From density inequalities to an energy bound: Cr²²⁺

Cr²²⁺ (helium-like chromium) has 2 electrons and a fixed nucleus, with H = Σᵢ(−½∇ᵢ² − 24/rᵢ) + W (continuum, nonrelativistic, atomic units), where W = 1/r₁₂. A state with density ρ has kinetic energy T ≥ K∫ρ^(5/3) with K = 2.235 (Lieb–Thirring, with Frank, Hundertmark, Jex and Nam's constant), and ⟨W⟩ ≥ D(ρ) − C∫ρ^(4/3) with C = 1.68 (Lieb–Oxford), where D is the Hartree energy. Use them to bound Cr²²⁺'s lowest energy E.

Bounds are rounded outwards (lower ones down, upper ones up). Gaps and percentages come from the printed numbers.

The Hartree–Fock determinant 1s² ¹S gives E ≤ −561.1. It has T = 561.1 against K∫ρ^(5/3) = 400.3, and a repulsion 14.8 below its Hartree energy against the allowance C∫ρ^(4/3) = 28.8 (ρ spherically averaged). So Lieb–Thirring gives away 160.8, or 29% of T, and Lieb–Oxford 14.0.

Without W, Lieb–Thirring gives E ≥ −1.471 × 24² × 2^(1/3) ≥ −1068, where the exact shells give −24²(2/2) ≥ −576.0. To keep W, use D(ρ) ≥ ∫Vρ − D(σ), which drops D(ρ − σ) ≥ 0. Here σ is a sum of Gaussians of charges q and radii a, with the potential V = Σq erf(r/a)/r. Then E ≥ 2μ − D(σ) + ∫min[Kρ^(5/3) − Cρ^(4/3) − (24/r − V + μ)ρ], minimized over ρ at each point. With (q, a) = (0.16, 0.0077), (0.39, 0.022), (1.46, 0.056) and μ = −170, E ≥ −1070. That is still 494 below the bare shells.

Instead, apply Lieb–Thirring only to a share ε of T, just to tame the concave term, and keep the rest exact. As f(ρ) = εKρ^(5/3) − Cρ^(4/3) ≥ −C²ρ/(4εK), that costs about εT + 2C²/(4εK) = 561.1ε + 0.631/ε, which suggests ε ≈ 0.034. The full bound is best at ε = 0.033, which leaves 2 electrons in h = −0.4835∇² − 24/r + V − C²/(0.132K), a shift of about 9.57. Then (q, a) = (0.59, 0.029), (1.4, 0.064) gives D(σ) ≤ 30.28 (the unrounded sum of self-energies near 4.79, 12.2 and a cross term near 13.3) and, per electron, the lower bounds 1s² −276.99, so E ≥ −553.98 − 30.28 ≥ −584.3.

A better line under f is a tangent to its convex envelope g, taken at the local value of σ: f(ρ) ≥ g(σ) + g′(σ)(ρ − σ). For ε = 0.037, g = f above ρ = (C/(2εK))³ = 1048, where the determinant has about 0.70 electrons. Now h = −0.4815∇² − 24/r + V + g′(σ), with (q, a) = (0.05, 0.014), (0.65, 0.033), (1.29, 0.066). The tables give its terms at a few radii (adding V's parts as rounded), and then its filled levels beside the unscreened ones.

r | σ | V | g′(σ)
0.05 | 781 | 1.0 + 12.6 + 18.5 = 32.1 | −8.53
0.1 | 81.5 | 0.5 + 6.5 + 12.5 = 19.5 | −8.53

subshell | electrons | −24²/(1.926n²) | determinant's orbital energy | level ≥
1s | 2 | −299 | −273 | −275.85

With D(σ) ≤ 30.17 (the unrounded sum of self-energies near 0.0712, 5.11, 10.1 and cross terms near 1.02, 1.08, 12.8) and ∫[σg′(σ) − g(σ)] ≤ 1.82, E ≥ −551.70 − 30.17 − 1.82 ≥ −583.7. Other shares, with σ refitted, give:

ε | constant shift: E ≥ | tangent: E ≥ | gain
0.009 | −621.6 | −621.6 | none
0.02 | −589.2 | −589.2 | none
0.07 | −596.7 | −587.5 | 9.2
0.1 | −613.5 | −592.6 | 20.9

Evaluating each step in the determinant splits the gap (uncertified):

step | constant, ε = 0.033 | tangent, ε = 0.037
Lieb–Oxford | 14.00 | 14.00
Lieb–Thirring on εT | 5.31 | 5.95
replacing f by a line | 3.50 | 2.31
D(ρ − σ) | 0.01 | 0.01
the rest (orbital relaxation, mesh and rounding) | 0.38 | 0.33

The pointwise, constant and tangent bounds miss the determinant by 91%, 4.1% and 4.0% of its energy. In the last, Lieb–Oxford causes 62% of the gap. With only 2 electrons, −583.7 is 7.7 below the bound with no repulsion at all. Onsager's smearing, which needs no share of T, gives the best bound, E ≥ −569.4. The pointwise, constant and tangent bounds took 0.4, 0.4 and 2 seconds, but the constant one started from the σ of Onsager's bound, which took 0.7.